3-state Potts model on the fcc lattice, with J₁, J₂, J₃ and J₄

The infinite fcc lattice consists of the integer points (x, y, z) with x + y + z even, with metric R² = x² + y² + z². Each site has one of 3 colours s, and H = Σ J δ(sᵢ, sⱼ), counting each pair once, with couplings labelled by symmetry class.

class | R² | example | pairs per site
1 | 2 | (0,0,0) to (1,1,0) | 6
2 | 4 | (0,0,0) to (2,0,0) | 3
3 | 6 | (0,0,0) to (2,1,1) | 12
4 | 8 | (0,0,0) to (2,2,0) | 6

Bound the ground-state energy per site, E₀, for (J₁, J₂, J₃, J₄) = (20, −9, −13, 5), (3, 1, −1, 1), (3, 3, 2, −2), (4, 1, 1, −1), (3, 2, 1, 1) and (10, 5, 4, 1).

With spatial averages P = ⟨δ(sᵢ, sⱼ)⟩, the energy per site is E = 6J₁P₁ + 3J₂P₂ + 12J₃P₃ + 6J₄P₄. An inequality that holds in every state of a small cluster can be averaged over all the cluster's symmetry images. That makes it a linear constraint on these moments in any configuration, periodic or not. Below, a, b, c, … are the values on a cluster's sites, in order, and brackets give the classes of their pairs. Each step adds a constraint that the last optimum violates, and minimizes E again. The steps were picked from a wider search, with the final certificate known.

For (20, −9, −13, 5), E = 120P₁ − 27P₂ − 156P₃ + 30P₄. Term by term, E ≥ −183 at the moments (P₁, P₂, P₃, P₄) = (0, 1, 1, 0).
On the triangle a (2,0,0), b (1,1,0), c (0,−1,1) [ab in class 1; ac, bc in 3], weights 1, 1, −1 give ⟨Σ N²⟩ = 3 + 2P₁ − 4P₃ ≥ 1, or L₁ = 1 + P₁ − 2P₃ ≥ 0. Here N is the total weight of the sites of one colour, and 3 integers with a given sum have the least Σ N² when as equal as possible. It was −1 at the last optimum; now linear programming gives E ≥ −105 at (0, 1, 1/2, 0).
On the right triangle a (0,0,0), b (2,0,0), c (0,2,0) [ab, ac in 2; bc in 4], weights −1, 1, 1 give ⟨Σ N²⟩ = 3 − 4P₂ + 2P₄ ≥ 1, or L₂ = 1 − 2P₂ + P₄ ≥ 0. It was −1; now E ≥ −183/2 at (0, 1/2, 1/2, 0).
On the tetrahedron a (0,−1,−1), b (2,0,0), c (1,1,0), d (1,0,1) [bc, bd, cd in 1; ab, ac, ad in 3], weights −1, 1, 1, 1 give ⟨Σ N²⟩ = 4 + 6P₁ − 6P₃ ≥ 1+1, or L₃ = 1 + 3P₁ − 3P₃ ≥ 0. It was −1/2; now E ≥ −155/2 at (1/3, 1/2, 2/3, 0).
On (0,0,0), (2,2,0), (1,1,2) [ac, bc in 3; ab in 4], weights 1, 1, −1 give ⟨Σ N²⟩ = 3 − 4P₃ + 2P₄ ≥ 1, or L₄ = 1 − 2P₃ + P₄ ≥ 0. It was −1/3; now E ≥ −72 at (1/3, 2/3, 2/3, 1/3).
The certificate is E + 72 = 3L₁ + (27/2)L₂ + 39L₃ + (33/2)L₄, in which no term is negative. From above, a search of periodic cells suggests colour 1 where 2x + z ≡ 0, 1 mod 4; otherwise colour 2 (4-site cell). Per cell 8 of 24, 8 of 12, 32 of 48 and 8 of 24 pairs are alike, which matches the optimum, so E₀ = −72.
Relative to the ordering energy (a uniformly random configuration’s energy minus this one’s), −11 + 72 = 61, the gap went 182%, 54%, 32%, 9.0%, 0, and dropping one constraint reopens it to 1.6% (L₁), 21% (L₂), 32% (L₃) or 9.0% (L₄). For general couplings the multipliers are −6J₁ − 3J₂ − 12J₃ − 12J₄ on L₁, −3J₂/2 on L₂, 4J₁ + J₂ + 4J₃ + 4J₄ on L₃ and (3J₂ + 12J₄)/2 on L₄. Varying J₄ alone, the proof holds for 9/4 ≤ J₄ ≤ 21/4.

For (3, 1, −1, 1), E = 18P₁ + 3P₂ − 12P₃ + 6P₄. With L₁ to L₄, E ≥ −4 at (0, 0, 1/3, 0).
On the regular tetrahedron a (0,0,0), b (1,1,0), c (1,0,1), d (0,1,1) [all pairs in class 1], unit weights give ⟨Σ N²⟩ = 4 + 12P₁ ≥ 4+1+1, or L₅ = −1 + 6P₁ ≥ 0. It was −1; now E ≥ −3 at (1/6, 0, 1/2, 0).
On the regular tetrahedron a (0,0,0), b (2,2,0), c (2,0,2), d (0,2,2) [all pairs in class 4], unit weights give ⟨Σ N²⟩ = 4 + 12P₄ ≥ 4+1+1, or L₆ = −1 + 6P₄ ≥ 0. It was −1; now E ≥ −2 at (1/6, 0, 1/2, 1/6).
On the square a (0,0,0), b (2,0,0), c (0,2,0), d (2,2,0) [ab, ac, bd, cd in 2; ad, bc in 4], unit weights give ⟨Σ N²⟩ = 4 + 8P₂ + 4P₄ ≥ 4+1+1, or L₇ = −1 + 4P₂ + 2P₄ ≥ 0. It was −2/3; now E ≥ −3/2 at (1/6, 1/6, 1/2, 1/6).
On a (0,0,0), b (2,0,0), c (1,1,0), d (0,2,0), e (2,2,0), f (1,1,2) [ac, bc, cd, ce in 1; ab, ad, be, cf, de in 2; af, bf, df, ef in 3; ae, bd in 4], weights 1, 1, 1, 1, 1, −1 give ⟨Σ N²⟩ = 6 + 8P₁ + 6P₂ − 8P₃ + 4P₄ ≥ 4+1+1, or L₈ = 4P₁ + 3P₂ − 4P₃ + 2P₄ ≥ 0. It was −1/2; now E ≥ −1 at (1/6, 1/3, 1/2, 1/6).
The certificate is E + 1 = (8/3)L₃ + L₅ + (2/3)L₆ + L₈. Take colour 1 where x − z ≡ 0 mod 3; colour 2 for 1; otherwise colour 3 (3-site cell). Per cell 3 of 18, 3 of 9, 18 of 36 and 3 of 18 pairs are alike, which matches the optimum, so E₀ = −1.
Relative to the ordering energy, 5 + 1 = 6, the gap went 50%, 33%, 17%, 8.3%, 0, and dropping one constraint reopens it to 11% (L₃), 17% (L₅), 11% (L₆) or 8.3% (L₈). As P₂ = 1/3 − (4/9)L₃ − (1/9)L₆ + (1/3)L₈, any configuration within ε of E₀ has 1/3 − (1/6)ε ≤ P₂ ≤ 1/3 + (1/3)ε.

For (3, 3, 2, −2), E = 18P₁ + 9P₂ + 24P₃ − 12P₄. With L₁ to L₈, E ≥ −9 at (1/6, 0, 0, 1).
On the sites of L₃, unit weights give ⟨Σ N²⟩ = 4 + 6P₁ + 6P₃ ≥ 4+1+1, or L₉ = −1 + 3P₁ + 3P₃ ≥ 0. It was −1/2; now E ≥ −6 at (1/3, 0, 0, 1).
On (0,0,0), (2,2,0), (1,0,1) [ac in 1; bc in 3; ab in 4], weights −1, 1, 1 give ⟨Σ N²⟩ = 3 − 2P₁ + 2P₃ − 2P₄ ≥ 1, or L₁₀ = 1 − P₁ + P₃ − P₄ ≥ 0. It was −1/3; now E ≥ −5 at (1/6, 0, 1/6, 1).
On the tetrahedron a (2,1,−1), b (0,0,0), c (0,2,0), d (2,1,1) [ad, bc in 2; ab, ac, bd, cd in 3], unit weights give ⟨Σ N²⟩ = 4 + 4P₂ + 8P₃ ≥ 4+1+1, or L₁₁ = −1 + 2P₂ + 4P₃ ≥ 0. It was −1/3; now E ≥ −7/2 at (1/6, 1/6, 1/6, 1).
On a (1,0,−1), b (1,−1,0), c (0,0,0), d (2,0,0), e (1,1,0), f (0,−1,1), g (1,0,1), k (0,1,1) [ab, ac, ad, ae, bc, bd, bf, bg, ce, cf, cg, ck, de, dg, eg, ek, fg, gk in 1; ag, be, cd, fk in 2; af, ak, bk, df, dk, ef in 3], unit weights give ⟨Σ N²⟩ = 8 + 36P₁ + 8P₂ + 12P₃ ≥ 9+9+4, or L₁₂ = −7 + 18P₁ + 4P₂ + 6P₃ ≥ 0. It was −7/3; now E ≥ 1/6 at (11/36, 0, 1/4, 17/18).
On the tetrahedron a (1,−1,0), b (0,0,0), c (1,1,0), d (2,0,2) [ab, bc in 1; ac in 2; ad, cd in 3; bd in 4], weights 1, −1, 1, 1 give ⟨Σ N²⟩ = 4 − 4P₁ + 2P₂ + 4P₃ − 2P₄ ≥ 1+1, or L₁₃ = 1 − 2P₁ + P₂ + 2P₃ − P₄ ≥ 0. It was −1/18; now E ≥ 1/4 at (7/24, 0, 7/24, 1).
The certificate is E − 1/4 = (21/2)L₁₀ + (7/4)L₁₂ + (3/2)L₁₃ + (1/2)P₂. Take colour 1 at (0,0,0), (0,1,3); colour 2 at (0,1,1), (1,1,2), (1,0,3); otherwise colour 3, with periods (2,2,0), (2,0,2), (0,2,2) (8-site cell). Per cell 14 of 48, 0 of 24, 28 of 96 and 48 of 48 pairs are alike, which matches the optimum, so E₀ = 1/4.
Relative to the ordering energy, 13 − 1/4 = 51/4, the gap went 73%, 49%, 41%, 29%, 0.65%, 0, and dropping one constraint reopens it to 16% (L₁₀), 29% (L₁₂) or 0.65% (L₁₃). For general couplings the multipliers are (3J₁ − 18J₃ − 24J₄)/2 on L₁₀, (J₁ + 2J₃)/4 on L₁₂, (18J₃ + 12J₄ − 3J₁)/2 on L₁₃ and (J₁ + 6J₂ − 22J₃ − 12J₄)/2 on P₂. Varying J₃ alone, the proof holds for 11/6 ≤ J₃ ≤ 45/22.

For (4, 1, 1, −1), E = 24P₁ + 3P₂ + 12P₃ − 6P₄. With L₁ to L₁₃, E ≥ 9/4 at (1/6, 3/4, 1/6, 1).
The certificate is E − 9/4 = (1/2)L₅ + (5/2)L₉ + (3/4)L₁₂ + 6(1 − P₄). Take colour 1 at (0,0,0), (0,0,2); colour 2 at (0,1,1), (1,0,3), (0,1,3); otherwise colour 3, with periods (2,2,0), (2,0,2), (0,2,2) (8-site cell). Per cell 8 of 48, 18 of 24, 16 of 96 and 48 of 48 pairs are alike, which matches the optimum, so E₀ = 9/4.
Relative to the ordering energy, 11 − 9/4 = 35/4, dropping one constraint reopens the gap to 2.9% (L₅), 2.1% (L₉) or 20% (L₁₂). The simpler choice of colour 1 at (0,0,0); colour 2 at (0,1,1); otherwise colour 3, with periods (2,0,0), (0,2,0), (0,0,2) (4-site cell) has moments (1/6, 1, 1/6, 1), so the certificate's nonzero term is L₁₂ = 1, and it lies (3/4)·1 = 3/4 above the lower bound.

For (3, 2, 1, 1), E = 18P₁ + 6P₂ + 12P₃ + 6P₄. With L₁ to L₁₃, E ≥ 91/10 at (17/60, 2/5, 1/20, 1/6).
On a (1,0,−1), b (0,1,−1), c (2,1,−1), d (1,2,−1), e (0,0,0), f (2,0,0), g (1,1,0), k (0,2,0), l (2,2,0), m (1,0,1), o (0,1,1), p (2,1,1), r (1,2,1) [ab, ac, ae, af, ag, bd, be, bg, bk, cd, cf, cg, cl, dg, dk, dl, eg, em, eo, fg, fm, fp, gk, gl, gm, go, gp, gr, ko, kr, lp, lr, mo, mp, or, pr in 1; ad, am, bc, bo, cp, dr, ef, ek, fl, kl, mr, op in 2; ak, al, ao, ap, bf, bl, bm, br, ce, ck, cm, cr, de, df, do, dp, ep, er, fo, fr, km, kp, lm, lo in 3; ar, bp, co, dm, el, fk in 4], unit weights give ⟨Σ N²⟩ = 13 + 72P₁ + 24P₂ + 48P₃ + 12P₄ ≥ 25+16+16, or L₁₄ = −11 + 18P₁ + 6P₂ + 12P₃ + 3P₄ ≥ 0. It was −12/5; now E ≥ 23/2 at (1/6, 3/10, 19/40, 1/6).
The certificate is E − 23/2 = (1/2)L₆ + L₁₄. Take colour 1 where y + 2z ≡ 0, 1 mod 6; colour 2 for 2, 3; otherwise colour 3 (6-site cell). Per cell 9 of 36, 6 of 18, 24 of 72 and 6 of 36 pairs are alike, and the moments are (1/4, 1/3, 1/3, 1/6), so E₀ = 23/2.
Relative to the ordering energy, 14 − 23/2 = 5/2, the gap went 96%, 0, and dropping one constraint reopens it to 20% (L₆) or 96% (L₁₄). The simpler choice of colour 1 where x − z ≡ 0 mod 3; colour 2 for 1; otherwise colour 3 (3-site cell) has moments (1/6, 1/3, 1/2, 1/6), so the certificate's nonzero term is L₁₄ = 1/2, and it lies 1/2 above the lower bound.

For (10, 5, 4, 1), E = 60P₁ + 15P₂ + 48P₃ + 6P₄. With L₁ to L₁₄, E ≥ 63/2 at (1/4, 1/2, 1/12, 5/6).
On a (1,0,−1), b (0,1,−1), c (1,−1,0), d (2,0,0), e (−1,1,0), f (0,2,0), g (1,0,1), k (0,1,1), with [ab] for δ(a, b), add these lines, whose means follow the arrows:
  6([cd] + [ef]) + 4([ab] + [gk]) + 3([ac] + [ad] + [be] + [bf] + [cg] + [dg] + [ek] + [fk]) → 44P₁
  4([ag] + [bk]) → 8P₂
  5([ae] + [af] + [bc] + [bd] + [ck] + [dk] + [eg] + [fg]) + 4([ak] + [bg]) → 48P₃
Over 3⁸ states the least sum is 20, so L₁₅ = −5 + 11P₁ + 2P₂ + 12P₃ ≥ 0. It was −1/4; now E ≥ 891/28 at (3/14, 17/28, 5/42, 29/42).
On the sites of L₁₄, weights 1, 1, 1, 1, 1, 1, 2, 1, 1, 1, 1, 1, 1 give ⟨Σ N²⟩ = 16 + 96P₁ + 24P₂ + 48P₃ + 12P₄ ≥ 25+25+16, or L₁₆ = −25 + 48P₁ + 12P₂ + 24P₃ + 6P₄ ≥ 0. It was −3/7; now E ≥ 255/8 at (1/4, 5/8, 1/12, 7/12).
The certificate is E − 255/8 = 2L₉ + (7/4)L₁₄ + (3/2)L₁₅ + (1/8)L₁₆. Take colour 1 where z ≡ 0 mod 3; colour 2 for 2; otherwise colour 3 (3-site cell). Per cell 6 of 18, 6 of 9, 0 of 36 and 6 of 18 pairs are alike, and the moments are (1/3, 2/3, 0, 1/3), so 255/8 ≤ E₀ ≤ 32. The gap, (1/8)·1 = 1/8, comes from L₁₆ = 1. The search did not close it.
Relative to the ordering energy, 43 − 32 = 11, the gap went 4.5%, 1.6%, 1.1%, and dropping one constraint widens it to 2.0% (L₉), 10% (L₁₄), 4.5% (L₁₅) or 1.6% (L₁₆). The simpler choice of colour 1 everywhere has moments (1, 1, 1, 1), so the certificate's nonzero terms are L₉ = 5, L₁₄ = 28, L₁₅ = 20 and L₁₆ = 65, and it lies 2·5 + (7/4)·28 + (3/2)·20 + (1/8)·65 = 777/8 above the lower bound.

The searches whose results were kept took 4 s.